The mixture A₂₀B₂₀ in a one-dimensional trap, with contact forces

20 bosons A of mass 1 and 20 bosons B of mass 1 move in ℝ, each with p²/2m + ½mx² (ħ = ω = 1). A pair at distance r has V = 0.1δ(r) for AA, V = −0.3δ(r) for AB and V = −0.1δ(r) for BB. E is the ground-state energy.

Bounds, including those on the pairs' levels, are rounded outwards (lower ones down, upper ones up). The gap and percentages come from the printed numbers.

The total mass is 20 + 20 = 40. Post's identity makes H − 1/2 a sum of pair terms ½wp² + ½kr² + V, with k = mm′/40 and w = (m + m′)²/(40mm′). For gδ(r) the lowest level is η√(wk), where 2Γ(¾ − η/2)/Γ(¼ − η/2) = −γ and γ = g/(w³k)^¼.
pair | number | k | w | √(wk) | γ | η | level ≥
AA | 190 | 1/40 | 1/10 | 0.05000 | 1.414 | 0.9874 | 0.0493
AB | 400 | 1/40 | 1/10 | 0.05000 | −4.24264 | −8.9862 | −0.4494
BB | 190 | 1/40 | 1/10 | 0.05000 | −1.4142 | −0.8993 | −0.0450
So E ≥ 0.5 + 190 × 0.0493 − 400 × 0.4494 − 190 × 0.0450 = −178.4430.

The internal kinetic energy of A₂₀ and B₂₀ can be reshared, since any normalized mix of pᵢ − P/N, pⱼ − P′/N′ and two species' relative momentum is conjugate to r, with P and P′ their total momenta. A share s from N bosons of total mass M gives like pairs w = 4s/M, and n unlike pairs √w = Σ√(s(N − 1)²/Mn) + √((M + M′)²/40MM′n). A gives 0.023 (was 1/2) to AA and 0.977 (was 1/2) to AB; B gives 0.73 (was 1/2) to AB and 0.27 (was 1/2) to BB (50 ms to optimize).
pair | w, rounded down | √(wk) | γ | η | level ≥
AA | 0.023 × 1/5 ≥ 0.0046000 | 0.01072 | 14.24 | 1.4230 | 0.0152
AB | [√(0.977 × 361/8000) + √(0.73 × 361/8000) + √(1/4000)]² ≥ 0.16587 | 0.06440 | −2.90275 | −4.1840 | −0.2695
BB | 0.27 × 1/5 ≥ 0.054000 | 0.03674 | −2.245 | −2.4731 | −0.0909
Now E ≥ 0.5 + 190 × 0.0152 − 400 × 0.2695 − 190 × 0.0909 = −121.6830.

From above take exp(−½Σar²), with a = 0.051 for AA, 0.22 for AB and 0.15 for BB. A pair has ⟨r²⟩ = (1/2)R and ⟨δ⟩ = 1/√(πR), where R is its resistance in a network of conductances a. Modes within A have stiffness 20 × 0.051 + 20 × 0.22 = 5.42 and within B have stiffness 20 × 0.22 + 20 × 0.15 = 7.4. Energies are rounded up.
pair | R | (1/4)a(1/m + 1/m′) | (1/4)kR | ⟨V⟩ | all such pairs
AA | 2/5.42 ≈ 0.3690 | 0.0255 | 0.0024 | 0.0929 | 22.9520
AB | (19/20)/5.42 + (19/20)/7.4 + 1/88.00 ≈ 0.3150 | 0.1100 | 0.0020 | −0.3015 | −75.8000
BB | 2/7.4 ≈ 0.2703 | 0.0750 | 0.0017 | −0.1085 | −6.0420
With the centre of mass, E ≤ −58.3900.

So −121.6830 ≤ E ≤ −58.3900. The gap 63.2930 is 40% of the trial state's Σ|⟨V⟩| = 159, and resharing closed 47% of Post's. Gaussians of the unrounded widths overshoot the reshared levels by totals of 15.8111 for AA, 40.6540 for AB and 6.4695 for BB, leaving 0.3584 for the trial state's extra kinetic energy and rounding. Attraction wins, as E is below the free 20. Without the trap this state has internal energy −60.469 or less, so some of the atoms bind by themselves.

Changing only AB gives:
V for AB | A's share to AB | Post | reshared | upper
0.3δ(r) | 0.68 | 26.597 | 28.229 | 54.955
−0.15δ(r) | 0.9 | −42.683 | −33.973 | −10.740
−0.6δ(r) | 0.998 | −718.643 | −430.723 | −236.656